Classical Heisenberg spins on the simple cubic lattice, with J₁, J₂, J₄ and J₅

The infinite simple cubic lattice consists of the integer points (x, y, z), with metric R² = x² + y² + z². Each site has a classical unit vector S in three dimensions, and H = Σ J Sᵢ·Sⱼ, counting each pair once, with couplings labelled by symmetry class.

class | R² | example | pairs per site
1 | 1 | (0,0,0) to (1,0,0) | 3
2 | 2 | (0,0,0) to (1,1,0) | 6
4 | 4 | (0,0,0) to (2,0,0) | 3
5 | 5 | (0,0,0) to (2,1,0) | 12

Bound the ground-state energy per site, E₀, for (J₁, J₂, J₄, J₅) = (−4, 1, 1, −1), (10, 8, −6, −9), (20, 9, −2, −3) and (−5, −4, 2, 3).

Decimal bounds are rounded outwards (lower ones down, upper ones up). Gaps come from the printed bounds.

The Luttinger–Tisza method relaxes |S| = 1 on every site to ⟨|S|²⟩ = 1 on average. The energy is then a quadratic form in Fourier modes, so E₀ ≥ min λ(k), where λ is Λ = ½ Σ J e^(ik·r), summed over the separations r. Here k·r = ux + vy + wz.
Λ = J₁(cos u + cos v + cos w) + 2J₂(cos u cos v + cos u cos w + cos v cos w) + J₄(cos 2u + cos 2v + cos 2w) + 2J₅(cos 2u cos v + cos 2u cos w + cos u cos 2v + cos u cos 2w + cos 2v cos w + cos v cos 2w)

Symmetric points of the zone give:
k₁ = (0°, 0°, 0°): 3J₁ + 6J₂ + 3J₄ + 12J₅
k₂ = (180°, 0°, 0°): J₁ − 2J₂ + 3J₄ + 4J₅
k₃ = (180°, 180°, 0°): 3J₄ − J₁ − 2J₂ − 4J₅
k₄ = (180°, 180°, 180°): 6J₂ + 3J₄ − 3J₁ − 12J₅

For (−4, 1, 1, −1), in terms of each class's mean C = ⟨Sᵢ·Sⱼ⟩, the energy per site is E = −12C₁ + 6C₂ + 3C₄ − 12C₅ ≥ −33. A squared sum of the spins a, b, c, … of a cluster is never negative, and averaging it over the cluster's symmetry images constrains these means. Brackets give the classes of its pairs. Elaborate squares can do better than simple ones, but are listed only where they match the best bound from λ.
On the right triangle a (0,0,0), b (2,0,0), c (0,1,0) [ac in class 1; ab in 4; bc in 5], ⟨|2c − a − b|²⟩ = 6 − 4C₁ + 2C₄ − 4C₅, so L₁ = 3 − 2C₁ + C₄ − 2C₅ ≥ 0.
On the 4-site cluster a (−1,−1,0), b (0,0,0), c (1,0,0), d (0,1,0) [bc, bd in 1; ab, cd in 2; ac, ad in 5], ⟨|a + b − c − d|²⟩ = 4 − 4C₁ + 4C₂ − 4C₅, so L₂ = 1 − C₁ + C₂ − C₅ ≥ 0. So E + 15 = 3L₁ + 6L₂ ≥ 0.
In floating point, λ = −15, −7, 9, 33 at the symmetric points. The least found is −15, at k₁.
Collinear spins at azimuth k·r on the site at r, with k = (0°, 0°, 0°), all at polar angle 90° (as whenever none is given), have C = (1, 1, 1, 1) and E = −15. So E₀ = −15. Relative to the size of the upper bound, the gaps were 120% (bonds) and 0 (squares).

For (10, 8, −6, −9), E = 30C₁ + 48C₂ − 18C₄ − 108C₅ ≥ −204.
On the tetrahedron a (−1,−1,0), b (1,0,0), c (0,1,0), d (0,0,2) [bc in 2; ab, ac, bd, cd in 5; ad in a further class 6, with R² = 6], ⟨|b + c − a − d|²⟩ = 4 + 2C₂ − 8C₅ + 2C₆, so 2 + C₂ − 4C₅ + C₆ ≥ 0. On a (0,0,0), b (2,0,0), c (0,1,0), d (2,1,0), e (0,0,1), f (2,0,1) [ac, ae, bd, bf in 1; ce, df in 2; ab, cd, ef in 4; ad, af, bc, be in 5; cf, de in 6], ⟨|2a − 2b + c − d + e − f|²⟩ = 12 + 16C₁ + 4C₂ − 12C₄ − 16C₅ − 4C₆, so 3 + 4C₁ + C₂ − 3C₄ − 4C₅ − C₆ ≥ 0. Adding these two cancels C₆ and leaves L₃ = 5 + 4C₁ + 2C₂ − 3C₄ − 8C₅ ≥ 0.
On a (0,0,0), b (2,0,0), c (0,1,0), d (2,1,0), e (0,0,1), f (2,0,1) [ac, ae, bd, bf in 1; ce, df in 2; ab, cd, ef in 4; ad, af, bc, be in 5; cf, de in 6], ⟨|a − b + c − d + e − f|²⟩ = 6 + 8C₁ + 4C₂ − 6C₄ − 8C₅ − 4C₆, so 3 + 4C₁ + 2C₂ − 3C₄ − 4C₅ − 2C₆ ≥ 0. On a (1,0,−1), b (0,0,0), c (2,1,0), d (1,2,0), e (2,0,1), f (0,1,1) [ab, bf, cd, ce in 2; ac, df in a further class 3, with R² = 3; ad, ae, bc, bd, be, cf, ef in 5; af, de in 6], ⟨|c + d + 2e − a − 2b − f|²⟩ = 12 + 14C₂ − 28C₅ − 4C₃ + 6C₆, so 6 + 7C₂ − 14C₅ − 2C₃ + 3C₆ ≥ 0. On a (1,0,−1), b (0,0,0), c (2,1,0), d (1,2,0), e (2,0,1), f (0,1,1) [ab, bf, cd, ce in 2; ac, df in 3; ad, ae, bc, bd, be, cf, ef in 5; af, de in 6], ⟨|b + d + 2f − a − 2c − e|²⟩ = 12 + 2C₂ − 16C₅ + 8C₃ − 6C₆, so 6 + C₂ − 8C₅ + 4C₃ − 3C₆ ≥ 0. Adding these three with weights 3, 4 and 2 cancels C₃ and C₆ and leaves 45 + 12C₁ + 36C₂ − 9C₄ − 84C₅ ≥ 0, or L₄ = 15 + 4C₁ + 12C₂ − 3C₄ − 28C₅ ≥ 0.
On a (0,0,0), b (2,0,0), c (0,1,0), d (2,1,0), e (0,0,1), f (2,0,1) [ac, ae, bd, bf in 1; ce, df in 2; ab, cd, ef in 4; ad, af, bc, be in 5; cf, de in 6], ⟨|a − b + c − d + e − f|²⟩ = 6 + 8C₁ + 4C₂ − 6C₄ − 8C₅ − 4C₆, so 3 + 4C₁ + 2C₂ − 3C₄ − 4C₅ − 2C₆ ≥ 0. On a (0,0,0), b (1,0,0), c (2,1,0), d (2,0,1), e (0,1,1), f (1,1,1) [ab, ef in 1; ae, bc, bd, bf, cd, cf, df in 2; af, be in 3; ac, ad, ce, de in 5], ⟨|2a + b − c − d + 2e + f|²⟩ = 12 + 8C₁ + 4C₂ − 16C₅ + 8C₃, so 3 + 2C₁ + C₂ − 4C₅ + 2C₃ ≥ 0. On a (1,0,−1), b (0,0,0), c (2,1,0), d (1,2,0), e (2,0,1), f (0,1,1) [ab, bf, cd, ce in 2; ac, df in 3; ad, ae, bc, bd, be, cf, ef in 5; af, de in 6], ⟨|c + d + 2e − a − 2b − f|²⟩ = 12 + 14C₂ − 28C₅ − 4C₃ + 6C₆, so 6 + 7C₂ − 14C₅ − 2C₃ + 3C₆ ≥ 0. Adding these three with weights 3, 2 and 2 cancels C₃ and C₆ and leaves L₅ = 27 + 16C₁ + 22C₂ − 9C₄ − 48C₅ ≥ 0. So E + 60 = (3/10)L₃ + (6/5)L₄ + (3/2)L₅ ≥ 0.
Here λ = −48, −60, −8, 108 at the symmetric points. The least found is −60, at k₂.
Collinear spins with k = (180°, 0°, 0°) have C = (1/3, −1/3, 1, 1/3) and E = −60. So E₀ = −60. The gaps were 240% (bonds) and 0 (squares). The lower bound used only ⟨|S|²⟩ = 1, so it holds for every mode. The uniform mode has eigenvalue −48, so at magnetization M, E ≥ −60 + 12M², and a field h ≥ 24, which adds −hM, saturates the spins.

For (20, 9, −2, −3), E = 60C₁ + 54C₂ − 6C₄ − 36C₅ ≥ −156.
On the square a (0,0,0), b (1,0,0), c (0,1,0), d (1,1,0) [ab, ac, bd, cd in 1; ad, bc in 2], ⟨|a + b + c + d|²⟩ = 4 + 8C₁ + 4C₂, so L₆ = 1 + 2C₁ + C₂ ≥ 0.
On a (0,−1,0), b (−1,0,0), c (0,0,0), d (1,0,0), e (0,1,0), f (0,0,2) [ac, bc, cd, ce in 1; ab, ad, be, de in 2; ae, bd, cf in 4; af, bf, df, ef in 5], ⟨|a + b + c + d + e − f|²⟩ = 6 + 8C₁ + 8C₂ + 2C₄ − 8C₅, so L₇ = 3 + 4C₁ + 4C₂ + C₄ − 4C₅ ≥ 0.
On a (0,0,0), b (1,0,0), c (2,0,0), d (0,1,0), e (0,0,1), f (1,1,1) [ab, ad, ae, bc in 1; bd, be, bf, de, df, ef in 2; af, cf in 3; ac in 4; cd, ce in 5], ⟨|a + b − c + d + e + f|²⟩ = 6 + 4C₁ + 12C₂ − 2C₄ − 4C₅, so L₈ = 3 + 2C₁ + 6C₂ − C₄ − 2C₅ ≥ 0.
On the rectangle a (0,0,0), b (2,0,0), c (0,1,0), d (2,1,0) [ac, bd in 1; ab, cd in 4; ad, bc in 5], ⟨|a − b + c − d|²⟩ = 4 + 4C₁ − 4C₄ − 4C₅, so L₉ = 1 + C₁ − C₄ − C₅ ≥ 0. So E + 600/13 = 12L₆ + (69/13)L₇ + (45/13)L₈ + (102/13)L₉ ≥ 0.
Here λ = 72, −16, −32, 24 at the symmetric points. A numerical search suggests the line k = (180°, 180°, q). Along it, with t = cos q, λ = 20t² − 28t − 24, which is least at t = 7/10, where it is −169/5. The least found is −169/5, at k = (180°, 180°, 45.6°). A grid of N steps along each reciprocal period misses at most B(2π/N)²/8, where B sums bounds on Λ's second derivatives in those phases. With B = 372, the grids N = 8, 64, 8192 (refined only where needed, in interval arithmetic) have the least λ = −33.7990, −33.7990, −169/5, and so prove E₀ ≥ −62.5, −34.25, −33.8001, in 0.4 s.
Coplanar spins with k = (180°, 180°, 45.6°) have C = (−0.43344555, −0.13310889, 0.65968586, −0.09313141) and E ≤ −33.7999. So −33.8001 ≤ E₀ ≤ −33.7999. The gaps were 362% (bonds), 37% (squares) and 0.00059% (Luttinger–Tisza, all from the grid and rounding).

For (−5, −4, 2, 3), E = −15C₁ − 24C₂ + 6C₄ + 36C₅ ≥ −81.
On (0,0,0), (2,0,0), (1,2,0) [ab in 4; ac, bc in 5], ⟨|a + b + 2c|²⟩ = 6 + 2C₄ + 8C₅, so L₁₀ = 3 + C₄ + 4C₅ ≥ 0.
On the square a (0,−1,0), b (−1,0,0), c (1,0,0), d (0,1,0) [ab, ac, bd, cd in 2; ad, bc in 4], ⟨|b + c − a − d|²⟩ = 4 − 8C₂ + 4C₄, so L₁₁ = 1 − 2C₂ + C₄ ≥ 0.
On the tetrahedron a (1,0,0), b (2,0,0), c (0,1,0), d (0,0,1) [ab in 1; ac, ad, cd in 2; bc, bd in 5], ⟨|b + c + d − a|²⟩ = 4 − 2C₁ − 2C₂ + 4C₅, so L₁₂ = 2 − C₁ − C₂ + 2C₅ ≥ 0. So E + 39 = (3/2)L₁₀ + (9/2)L₁₁ + 15L₁₂ ≥ 0.
Here λ = 3, 21, 7, −39 at the symmetric points. The least found is −39, at k₄.
Collinear spins with k = (180°, 180°, 180°) have C = (−1, 1, 1, −1) and E = −39. So E₀ = −39. The gaps were 108% (bonds) and 0 (squares).